Freezing one spin at a time: a lower bound for an eight-site piece of the triangular lattice in the Hubbard model

The sites, with one orbital each, lie on a triangular grid:

 1   2   3
   4   5
 6   7   8

The 13 nearest-neighbour bonds are 1–2–3, 4–5, 6–7–8, 1–4, 2–4, 2–5, 3–5, 4–6, 4–7, 5–7 and 5–8. The Hamiltonian is H = −t Σ hᵢⱼ + U Σ nᵢ↑nᵢ↓, where hᵢⱼ = Σσ (c†ᵢσ cⱼσ + h.c.) hops along a bond. Here t = 1 and U = 8, so energies are in units of t.

We bound E₀, the lowest energy of this finite lattice model with eight electrons, from below using only 8×8 matrices.

Bounds are rounded outwards (lower ones down, upper ones up, after a tiny safety margin that can shift even round values), unless marked “about”. Gaps and percentages come from the printed numbers.

The one-electron levels are −3.646, −1.414, −1, 0, 1, 1.414, 1.646 and 2, so eight free electrons close a shell below a gap of 1.000. Minimizing the one-body part and the interaction separately gives about −12.12. From above, the best determinant found, which breaks spin symmetry with |n↑ − n↓| up to 0.96, gives −2.225 and a Lanczos vector of spin 0 over 4900 determinants gives E₀ ≤ −3.057, a correlation energy of 0.832.

Every multiplet has a state with four electrons of each spin. Write H = H↑ + H↓, where H↑ has the up spins' one-body terms and half of the interaction. The down electrons don't move in H↑ (a Falicov–Kimball model), so its minimum is found by freezing them on four sites, raising those by 4, and filling the lowest four levels. H↓ has the same minimum. There are 70 patterns, in 22 symmetry classes, and all were bounded in interval arithmetic in <0.01 s. These are the lowest eight and the highest two. A bond is cut if just one of its ends holds a frozen electron.

frozen on | equivalent patterns | bonds cut | moving electrons there | energy ≥
{2, 4, 5, 7} | 1 | 8 | 0.49 | −2.2196
{2, 3, 4, 7} | 4 | 9 | 0.42 | −2.1711
{2, 4, 5, 6} | 4 | 8 | 0.44 | −2.0718
{1, 2, 5, 6} | 4 | 9 | 0.38 | −1.9417
{1, 4, 5, 6} | 2 | 8 | 0.40 | −1.9197
{3, 4, 5, 6} | 2 | 8 | 0.40 | −1.9133
{1, 3, 4, 7} | 4 | 9 | 0.35 | −1.8819
{2, 3, 4, 6} | 4 | 7 | 0.42 | −1.8484
{1, 2, 3, 4} | 4 | 5 | 0.35 | −1.3260
{1, 2, 4, 6} | 4 | 5 | 0.35 | −1.2889

With {2, 4, 5, 7} frozen, the filled levels are −1.398, −0.449, −0.372 and 0, and the next is 2.823. Before rounding, the filled levels add up to the table's first energy, so E₀ ≥ 2×(−2.2196) = −4.4392. That closes 85% of the distance from −12.12 to the upper bound and leaves 166% of the correlation energy.

Nothing yet makes the frozen and the moving electrons share one density, as the two spins do at Sᶻ = 0 in any multiplet. Adding Σ wᵢ(nᵢ↑ − nᵢ↓) to H↑ and subtracting it from H↓ leaves H unchanged, and keeps the halves mirror images. A moving electron now pays wᵢ and a frozen one −wᵢ. The table gives mean densities per spin and site for the pattern above, each rounded on its own, and tuned values of w, with w₁ = 0.

equivalent sites | frozen | moving | trial state | w
1, 3, 6, 8 | 0 | 0.88 | 0.50 | 0
2, 7 | 1 | 0.12 | 0.50 | −0.12
4, 5 | 1 | 0.13 | 0.50 | −0.09

lowest patterns now | bonds cut | filled levels' sum ≥ | Σw over the pattern | energy ≥
{1, 3, 6, 8} | 8 | −1.9721 | 0 | −1.9721
{1, 4, 5, 6} | 8 | −2.1432 | −0.18 | −1.9632
{3, 4, 5, 6} | 8 | −2.1370 | −0.18 | −1.9570
{2, 3, 4, 7} | 9 | −2.2830 | −0.33 | −1.9530
{1, 2, 5, 6} | 9 | −2.1534 | −0.21 | −1.9434
{2, 4, 5, 6} | 8 | −2.2077 | −0.3 | −1.9077

So E₀ ≥ 2×(−1.9721) = −3.9442, and the gap shrinks by 36%, to 107% of the correlation energy. For other U and electron numbers N the same steps give:

U | N | a lowest pattern at w = 0 | bonds cut | E₀ ≥ | with tuned w | E₀ ≤ (determinant)
−4 | 8 | {1, 3, 6, 8} | 8 | −23.168 | −22.595 | −21.197
0.5 | 8 | {2, 4, 5, 7} | 8 | −11.343 | −11.125 | −11.084
2 | 8 | {2, 4, 5, 7} | 8 | −9.299 | −8.601 | −8.007
4 | 8 | {2, 4, 5, 7} | 8 | −7.168 | −6.268 | −4.454
16 | 8 | {2, 3, 4, 7} | 9 | −2.347 | −2.153 | −1.122
8 | 2 | {1} | 2 | −7.074 | −6.620 | −6.049
8 | 4 | {3, 6} | 4 | −9.343 | −8.519 | −7.077
8 | 6 | {1, 3, 4} | 7 | −8.263 | −8.049 | −6.033
8 | 10 | {1, 2, 4, 5, 7} | 6 | 7.963 | 8.819 | 10.650
8 | 12 | {2, 3, 4, 5, 6, 7} | 4 | 25.122 | 25.478 | 25.941
8 | 14 | {1, 2, 3, 4, 5, 6, 8} | 4 | 43.999 | 44.284 | 44.355